Boundary terms in a cluster bound for the extended Hubbard model on the chain at n = 2/5

Spin-½ electrons move on an infinite one-dimensional lattice. The bonds are j–(j+1). Each site has two bonds.

  H = Σ_bonds [−t T_ij + V n_i n_j] + Σ_sites U d_i,

with T_ij = Σ_σ (c†_iσ c_jσ + h.c.), n_i = n_i↑ + n_i↓ and d_i = n_i↑ n_i↓. Here t = 1, V = 3 and U = 4. There are n = 2/5 electrons per site, and e is the ground-state energy per site.

Take 5 consecutive sites, numbered 1 to 5. Which equalities between the means of equivalent operators raise its lower bound on e most, starting from equal weights?

Bounds are rounded outwards (lower ones down, upper ones up). Gaps and percentages come from the printed numbers.

Averaging a ground state over the lattice's symmetries keeps its energy and gives equivalent terms equal means. So if a cluster operator h has the same total coefficient, for each type of term, as one cell of H − μ Σ n_i, then e − 0.4μ = ⟨h⟩, which is at least the lowest level λ of h over all sectors of particle number and Sᶻ. Each bound has its own best μ, and a cluster's means refer to a mixture of the lowest states of h with the right density. The cluster has the bonds 12 23 34 45. Equal weights give
  h = −0.25(T_12 + T_23 + T_34 + T_45) + 0.8(d_1 + d_2 + d_3 + d_4 + d_5) + 0.75(n_1 n_2 + n_2 n_3 + n_3 n_4 + n_4 n_5) − μ[0.2(n_1 + n_2 + n_3 + n_4 + n_5)],
and e ≥ −0.6301 at μ ≈ 0.00. The largest sector has 100 states. Some of the means that should agree are (uncertified)
  T_12 0.863, T_23 0.530;
  n_1 n_2 0.005, n_2 n_3 0.031;
  n_1 0.402, n_2 0.484, n_3 0.228.

Upper bounds come from trial states. Uncorrelated sites, filled at random so as to minimize just the on-site terms, have energy 0.48. A Hartree–Fock state (local spins up to 0.20, a net spin of 0.20 per site) gives e ≤ −0.4003. Matrix-product states of bond dimension 16, 40 and 100 give e ≤ −0.4979, −0.4991 and −0.4994. A gap is the distance from a lower bound to −0.4994, relative to the energy 0.48 + 0.4994 = 0.9794 gained over the uncorrelated sites.

If operators F and G are equivalent in the lattice, a multiple of F − G may be added to h, and the best one forces ⟨F⟩ = ⟨G⟩. Below, operators are averaged over the permutations generated by (1 5)(2 4). We write S_i for the spin at i, Y_ij = Σ_σ (c†_iσ c_jσ + h.c.)(n_i,−σ − n_j,−σ)², S_ij = ½ c†_i σ c_j + h.c. (σ being the Pauli matrices) and R_kij = c†_k↑ c†_k↓ (c_i↓ c_j↑ + c_j↓ c_i↑) + h.c. For the five types of operator whose means disagree most, among simple ones on up to three orbitals, imposing just the most violated relation gives
  T_12 − T_23, with mean 0.333: e ≥ −0.6056;
  n_2 − n_3, with mean 0.256: e ≥ −0.6111;
  n_2 T_45 − n_1 T_34, with mean 0.195: e ≥ −0.6107;
  n_2 n_4 − n_1 n_3, with mean 0.168: e ≥ −0.6107;
  S_1·S_34 − S_2·S_45, with mean 0.145: e ≥ −0.6182.
Each step below makes such trials and keeps the best, reoptimizing all coefficients.
step | F | G | ⟨F⟩, ⟨G⟩ before | both after | lower bound | its rise as a share of the starting gap
1 | T_12 | T_23 | 0.863, 0.530 | 0.750 | −0.6056 | 19%
2 | Y_23 | Y_12 | 0.183, 0.033 | 0.073 | −0.5725 | 25%
3 | R_214 | R_314 | 0.101, 0.063 | 0.082 | −0.5710 | 1.1%
4 | n_3 | n_2 | 0.407, 0.394 | 0.401 | −0.5709 | 0.1%
5 | Y_24 | Y_13 | 0.171, 0.166 | 0.165 | −0.5708 | 0.1%
6 | n_3 | n_1 | 0.401, 0.398 | 0.400 | −0.5708 | 0%

Steps 2, 3 and 5 bring in operators that h did not contain. Rounded to three decimals, the final certificate, at μ = 0.185, adds to h
  0.262(T_12 − T_23) + 0.461(Y_23 − Y_12) + 0.013(R_214 − R_314) + 0.027(n_3 − n_2) + 0.04(Y_24 − Y_13) + 0.013(n_3 − n_1).
With 0, 1, 2, … electrons the lowest levels are about 0.00, −0.58, −0.645, −0.56, −0.30, 0.70, 1.84, 4.82, 7.77, 11.31, 15.63. The proved minimum gives e ≥ −0.6448 + 0.185 × 0.4 = −0.5708.

Optimizing the weights of H's terms imposes 6 relations and gives −0.5708. Whole families, with P_ij = c†_i↑ c†_i↓ c_j↓ c_j↑ + h.c. and X_ij = Σ_σ (c†_iσ c_jσ + h.c.) n_i,−σ, add next to nothing to that. The trials were of T_ij, S_i·S_j, P_ij, X_ij, Y_ij, n_i d_j, n_k T_ij, S_k·S_ij, R_kij, d_k T_ij, n_k S_i·S_j, n_i n_j, d_i d_j, n_k n_i n_j and d_k S_i·S_j, alone and in combination.

The gap 0.0714 of the best bound splits among the terms of H by the difference of their uncertified means:
term | coefficient per site | mean in the bound | in the best trial state | part of the gap
d_i | 4 | 0.00511 | 0.00556 | 0.002
T_ij | −1 | 0.68125 | 0.62480 | 0.056
n_i n_j | 3 | 0.03003 | 0.03438 | 0.013

Result: −0.5708 ≤ e ≤ −0.4994, a gap of 7.3%. The lower bound comes from step 6, as worked above. The best mean-field energy found, −0.4003, is too high by 0.0991 to 0.1705.